How strongly is ³¹P–²⁰Ne bound?

Let ρ = r/(4.2 Å) > 0 be the scaled separation in ³¹P–²⁰Ne, and u = 1/ρ. At rotational quantum number J, in cm⁻¹,

H = −B d²/dρ² + BJ(J + 1)u² + V, B = 0.07865, V = −7.3u⁶ − 77.9u⁸ + 60.4u¹⁰.

B belongs to the reduced mass 12.15 daltons. V was fitted to counterpoise-corrected CCSD(T) energies in a diffuse triple-zeta basis from 3.5 to 7.9 Å (rms error 2% of the depth), so its coefficients are not the true long-range constants. The rounded numbers define H, whose continuum starts at 0.

Bound the lowest energy E at J = 0, and find the highest J at which H has a negative eigenvalue. All claims are about this model, not about experiment.

Bounds, including the tabulated min U and any figure marked "at least" or "at most", are rounded outwards (lower ones down, upper ones up). The percentages below come from the printed numbers.

V is lowest at u = 1.0478 (r = 4.008 Å), so E ≥ −26.496. The harmonic quantum there is 18.78. For any W(u), H = B(−d/dρ + W)(d/dρ + W) + U at J = 0, with U = V − 0.07865(W² + u² dW/du), so E ≥ min U. The wall 60.4u¹⁰ keeps U bounded below only if W has degree at most 5, with a top coefficient of at most 27.8 in size. With a constant and one power, the bounds and their slack (the distance to the best upper bound below, −18.015713) are:

W | min U | slack/zero-point energy (8.48)
17 − 17u | −25.1 | 84%
17 − 16u² | −23.7 | 67%
16.7 − 16u³ | −22.2 | 49%
16.2 − 15u⁴ | −20.9 | 34%
15.7 − 15u⁵ | −19.6 | 19%

The best of these has U ≈ −19.386 + 37.044u⁵ − 1.401u⁶ − 77.900u⁸ + 42.704u¹⁰, with minima −19.39 at u = 0 and −19.52 at u = 1.05. Each row below adds the power for which the search found the highest bound (the time is for its last solution alone):

added | W | min U | slack | time
u³ | 12.795 + 14.435u³ − 26.1338u⁵ | −18.030 | 0.17% | 400 ms
u² | 14.4831 − 8.053u² + 22.318u³ − 27.6521u⁵ | −18.0225 | 0.080% | 400 ms
u⁴ | 15.1367 − 11.8403u² + 27.3748u³ − 2.0049u⁴ − 27.57u⁵ | −18.0204 | 0.055% | 200 ms
u | 9.554334 + 37.251687u − 98.591064u² + 120.433723u³ − 48.9259226u⁴ − 18.6258156u⁵ | −18.015753 | 0.00047% | 200 ms

From above, ρ^102 exp(−102ρ) has ⟨uⁿ⟩ = 204ⁿ(204 − n)!/204!. Its kinetic energy is 4.031 and ⟨V⟩ = −7.862 − 89.514 + 75.572, so E ≤ −17.77. With the same exponential, Ritz's method gives −18.002 with ρ^101 to ρ^104, −18.01557 with ρ^99 to ρ^108 and −18.015713 with ρ^92 to ρ^121. The dissociation energy of ³¹P–²⁰Ne thus lies in [18.015713, 18.015753] cm⁻¹, at least 67.9% of the well's depth. The harmonic level, min V plus half the quantum or −17.106, is too high by at least 0.90.

Rotation unbinds the pair once 0.07865J(J + 1) + U/u² ≥ 0 everywhere. With W = 0, V/u² ≥ −24.890, which rules out J ≥ 18. With W = 14.9001u − 6.9724u² + 16.168u³ + 1.7366u⁴ − 27.572u⁵,

U/u² ≈ −18.6332 + 17.4386u − 45.5327u² + 13.1158u³ + 49.5107u⁴ − 34.6564u⁵ − 8.0154u⁶ + 7.5318u⁷ + 0.6091u⁸ ≥ −18.6340,

and 0.07865·15·16 = 18.876 rules out J ≥ 15. At J = 14, 60 powers of ρ give an energy of at most −1.96. So the last bound rotational level of ³¹P–²⁰Ne has J = 14.

Gaps and ratios use the printed bounds unless stated. Intermediate decimals and uncertified values are each rounded from full precision. The final lower bound is that of the W with 6 adjustable terms.